Three-index conditions on a few orbitals: quintet VBr at 4 Å, (8e, 8o)

The bond is stretched from 2.36 to 4 Å. H is the Coulomb Hamiltonian of 8 electrons in the 8 natural orbitals of a ⁵B₁ CASSCF/cc-pVDZ solution, with 25 inner orbitals (13 a₁, 1 a₂, 5 b₁, 6 b₂) kept full. This finite model is defined by its integrals in double precision, and its lower bounds say nothing about the continuum.

Orbitals (C2v labels; outer means beyond the valence shells):
1 (b₁): Br 4pπ
2 (a₁): Br 4pσ
3 (a₁): V 4sσ
4 (a₁): V 3d
5 (a₂): V 3dδ
6 (b₂): V 3dπ
7 (a₁): outer Br d
8 (b₁): outer Br dπ

The determinant Φ with occupations |22111100⟩ and unpaired spins up lies at −3515.2813 hartree. E is H's lowest quintet eigenvalue, in millihartree (mEh) from there, and −E will be called the correlation energy. On which orbitals must T1 and T2′ be imposed to mend the DQG lower bound?

Energy bounds are rounded outwards (lower ones down, upper ones up). The gaps and percentages that follow come from the printed numbers.

⟨H⟩ is linear in the one- and two-electron density matrices (the moments), so its minimum under conditions that every state obeys is a lower bound, here certified in interval arithmetic. The minimizing moments are called the optimum. With annihilators a, occupations n = a†a and their total N, ⟨B†B⟩ ≥ 0 for any linear combination B of monomials aa (D), a†a† (Q) or a†a (G). For aaa (T1) or a†aa (T2), the three-electron terms cancel in ⟨B†B + BB†⟩ ≥ 0. T2′ is ⟨B†B + CC†⟩ ≥ 0, where C is of type a†aa and B adds single annihilators to it. With S_z = S = 2, the sum rules are ⟨X(N↑ − 6)⟩ = ⟨X(N↓ − 2)⟩ = ⟨XS₊⟩ = 0 for X = 1 or a†a.

Full CI (180 ⁵B₁ functions) gives a state Ψ with the leading weights |22111100⟩ 0.987, |11111111⟩ 0.0050, |20111120⟩ 0.0030, |02111102⟩ 0.0017, |20111102⟩ 0.0014, |02111120⟩ 0.0010 and occupations 1.989, 1.985, 1.000, 1.000, 1.000, 1.000, 0.014, 0.011. Ψ proves E ≤ −21.9942 and is numerically exact, so a lower bound's gap to that is its own slack. DQG gives E ≥ −22.517 in 0.6 s, a gap of 0.5228 mEh, or 2.4% of the correlation energy.

Restricted to k orbitals, T1 and T2′ are matrices with one row for each operator, or C(2k,3) + 2k C(2k,2) + 2k rows. The DQG optimum, with (uncertified) occupations 1.988, 1.984, 1.001, 1.000, 1.000, 1.000, 0.015, 0.012, violates them by over 10⁻⁵ on 6 of the 28 pairs, 30 of the 56 triples and 57 of the 70 quadruples of orbitals. An eigenvalue is the least value of a condition's mean square over B with coefficients of norm 1. Each line below adds the conditions on one of the most violated sets to DQG, or on all sets of a size at once, as separate matrices.
orbitals | rows | lowest eigenvalue | E ≥ | DQG gap closed
{1,2} | 32 | −0.0012 | −22.509 | 1.5%
{7,8} | 32 | −0.00016 | −22.517 | 0%
{1,2,3} | 116 | −0.0014 | −22.506 | 2.1%
{1,2,7} | 116 | −0.0013 | −22.497 | 3.8%
{1,2,8} | 116 | −0.0013 | −22.458 | 11%
{1,2,7,8} | 288 | −0.0023 | −22.1239 | 75%
{1,2,3,8} | 288 | −0.0017 | −22.361 | 30%
{1,2,3,7} | 288 | −0.0015 | −22.370 | 28%
{1,2,3,4} | 288 | −0.0014 | −22.503 | 2.7%
all pairs | 896 | – | −22.504 | 2.5%
all triples | 6496 | – | −22.415 | 20%

Now grow the best of those quadruples, 1 [Br 4pπ], 2 [Br 4pσ], 7 [outer Br d] and 8 [outer Br dπ], by adding each time the orbital that exposes the lowest eigenvalue. The DQG optimum violates T1 on the set. Take B₁ = a₈↑a₁↓a₁↑ and B₂ = a₇↑a₂↓a₁↑ (braces are anticommutators).
rounded mean of | Ψ | DQG
{B₁†, B₁} = n₁↑n₁↓n₈↑ + (1−n₁↑)(1−n₁↓)(1−n₈↑) = 1 − n₁↑ − n₁↓ − n₈↑ + n₁↑n₁↓ + n₁↑n₈↑ + n₁↓n₈↑ | 0.0024 | 0.0015
{B₂†, B₂} = n₁↑n₂↓n₇↑ + (1−n₁↑)(1−n₂↓)(1−n₇↑) | 0.0015 | 0.0010
{B₁†, B₂} = [n₁↑ + (1−n₁↑)]a†₁↓a†₈↑a₇↑a₂↓ = a†₁↓a†₈↑a₇↑a₂↓ | 0.0019 | 0.0022
For B = B₁ − B₂, the last column gives ⟨B†B + BB†⟩ = 0.0015 + 0.0010 − 2×0.0022 = −0.0019, against 0.0001 in Ψ.
The DQG optimum violates T2′ on the set. Take B₁ = a†₁↓a₇↑a₂↑ and B₂ = a†₂↓a₈↑a₂↑.
rounded mean of | Ψ | DQG
{B₁†, B₁} = (1−n₁↓)n₂↑n₇↑ + n₁↓(1−n₂↑)(1−n₇↑) = n₁↓ − n₁↓n₂↑ − n₁↓n₇↑ + n₂↑n₇↑ | 0.0024 | 0.0017
{B₂†, B₂} = n₂↑(1−n₂↓)n₈↑ + (1−n₂↑)n₂↓(1−n₈↑) | 0.0016 | 0.0011
{B₁†, B₂} = −[n₂↑ + (1−n₂↑)]a†₂↓a†₇↑a₈↑a₁↓ = −a†₂↓a†₇↑a₈↑a₁↓ | −0.0019 | −0.0022
In the last column the cross term's size exceeds the Cauchy–Schwarz limit √(0.0017×0.0011) = 0.0014. For B = B₁ + B₂, ⟨B†B + BB†⟩ = 0.0017 + 0.0011 − 2×0.0022 = −0.0016, against 0.0002 in Ψ. With 288 rows on {1,2,7,8} (0.8 s), E ≥ −22.1239: 75% of the DQG gap is closed.

Adding orbital 3, 4, 5 or 6 would expose an eigenvalue of −0.00033, −0.00009, −0.00001 or about 0, so 3 [V 4sσ] is next. The previous optimum violates T1 on the enlarged set. Take B₁ = a₇↓a₃↑a₁↑, B₂ = a₇↓a₂↑a₁↑ and B₃ = a₈↑a₁↓a₁↑.
rounded mean of | Ψ | optimum
{B₁†, B₁} = n₁↑n₃↑n₇↓ + (1−n₁↑)(1−n₃↑)(1−n₇↓) = 1 − n₁↑ − n₃↑ − n₇↓ + n₁↑n₃↑ + n₁↑n₇↓ + n₃↑n₇↓ | 0.004823 | 0.004870
{B₂†, B₂} = n₁↑n₂↑n₇↓ + (1−n₁↑)(1−n₂↑)(1−n₇↓) | 0.003300 | 0.003357
{B₃†, B₃} = n₁↑n₁↓n₈↑ + (1−n₁↑)(1−n₁↓)(1−n₈↑) | 0.002429 | 0.002377
{B₁†, B₂} = [n₁↑n₇↓ − (1−n₁↑)(1−n₇↓)]a†₃↑a₂↑ = −(1 − n₁↑ − n₇↓)a†₃↑a₂↑ | 0.000230 | 0.000263
{B₁†, B₃} = [n₁↑ + (1−n₁↑)]a†₃↑a†₇↓a₈↑a₁↓ = a†₃↑a†₇↓a₈↑a₁↓ | 0.000533 | 0.000543
{B₂†, B₃} = [n₁↑ + (1−n₁↑)]a†₂↑a†₇↓a₈↑a₁↓ = a†₂↑a†₇↓a₈↑a₁↓ | −0.002744 | −0.002793
For B = B₁ − 4B₂ − 5B₃, the last column gives ⟨B†B + BB†⟩ = 0.004870 + 16×0.003357 + 25×0.002377 − 8×0.000263 − 10×0.000543 − 40×0.002793 = −0.001247, against 0.001418 in Ψ.
The previous optimum violates T2′ on the enlarged set. Take B₁ = a†₃↑a₇↓a₃↓, B₂ = a†₂↑a₇↓a₃↓, B₃ = a†₈↑a₇↓a₁↓ and B₄ = a†₇↑a₇↓a₂↓.
rounded mean of | Ψ | optimum
{B₁†, B₁} = (1−n₃↑)n₃↓n₇↓ + n₃↑(1−n₃↓)(1−n₇↓) = n₃↑ − n₃↑n₃↓ − n₃↑n₇↓ + n₃↓n₇↓ | 0.99256 | 0.99237
{B₂†, B₂} = (1−n₂↑)n₃↓n₇↓ + n₂↑(1−n₃↓)(1−n₇↓) | 0.98906 | 0.98891
{B₃†, B₃} = n₁↓n₇↓(1−n₈↑) + (1−n₁↓)(1−n₇↓)n₈↑ | 0.00473 | 0.00481
{B₄†, B₄} = n₂↓(1−n₇↑)n₇↓ + (1−n₂↓)n₇↑(1−n₇↓) | 0.00087 | 0.00094
{B₁†, B₂} = −[n₃↓n₇↓ − (1−n₃↓)(1−n₇↓)]a†₂↑a₃↑ = (1 − n₃↓ − n₇↓)a†₂↑a₃↑ | 0.00068 | 0.00066
{B₁†, B₃} = −[n₇↓ + (1−n₇↓)]a†₃↓a†₈↑a₃↑a₁↓ = −a†₃↓a†₈↑a₃↑a₁↓ | 0.00019 | 0.00320
{B₁†, B₄} = −[n₇↓ + (1−n₇↓)]a†₃↓a†₇↑a₃↑a₂↓ = −a†₃↓a†₇↑a₃↑a₂↓ | 0.00751 | 0.01148
{B₂†, B₃} = −[n₇↓ + (1−n₇↓)]a†₃↓a†₈↑a₂↑a₁↓ = −a†₃↓a†₈↑a₂↑a₁↓ | 0.00165 | 0.00419
{B₂†, B₄} = [n₇↓ + (1−n₇↓)]a†₃↓a†₇↑a₂↓a₂↑ = a†₃↓a†₇↑a₂↓a₂↑ | −0.02059 | −0.02187
{B₃†, B₄} = −[n₇↓ + (1−n₇↓)]a†₁↓a†₇↑a₈↑a₂↓ = −a†₁↓a†₇↑a₈↑a₂↓ | 0.00130 | 0.00135
For B = B₁ − 2B₂ + 21B₃ − 72B₄, the last column gives ⟨B†B + BB†⟩ = 0.99237 + 4×0.98891 + 441×0.00481 + 5184×0.00094 − 4×0.00066 + 42×0.00320 − 144×0.01148 − 84×0.00419 − 288×0.02187 − 3024×0.00135 = −0.31210, against 0.46891 in Ψ. With 580 rows on {1,2,3,7,8} (1.5 s), E ≥ −21.9983: 99.2% of the DQG gap is closed.

Adding orbital 4, 5 or 6 would expose an eigenvalue of −0.00002, about 0 or about 0, so 4 [V 3d] is next. With 1,024 rows on {1,2,3,4,7,8} (3.3 s), E ≥ −21.9954: 99.8% of the DQG gap is closed.

Orbital 6 exposes no eigenvalue below −10⁻⁵. With 1,652 rows on {1,2,3,4,6,7,8} (5.0 s), E ≥ −21.9952: 99.8% of the DQG gap is closed.

Orbital 5 exposes no eigenvalue below −10⁻⁵. With 2,496 rows on {1,2,3,4,5,6,7,8} (10 s), E ≥ −21.9950: 99.8% of the DQG gap is closed, and 0.0008 mEh (0.0036% of the correlation energy) is left.

So 4 of the 8 orbitals, with 12% of the rows, bring 75% of what all 8 gain.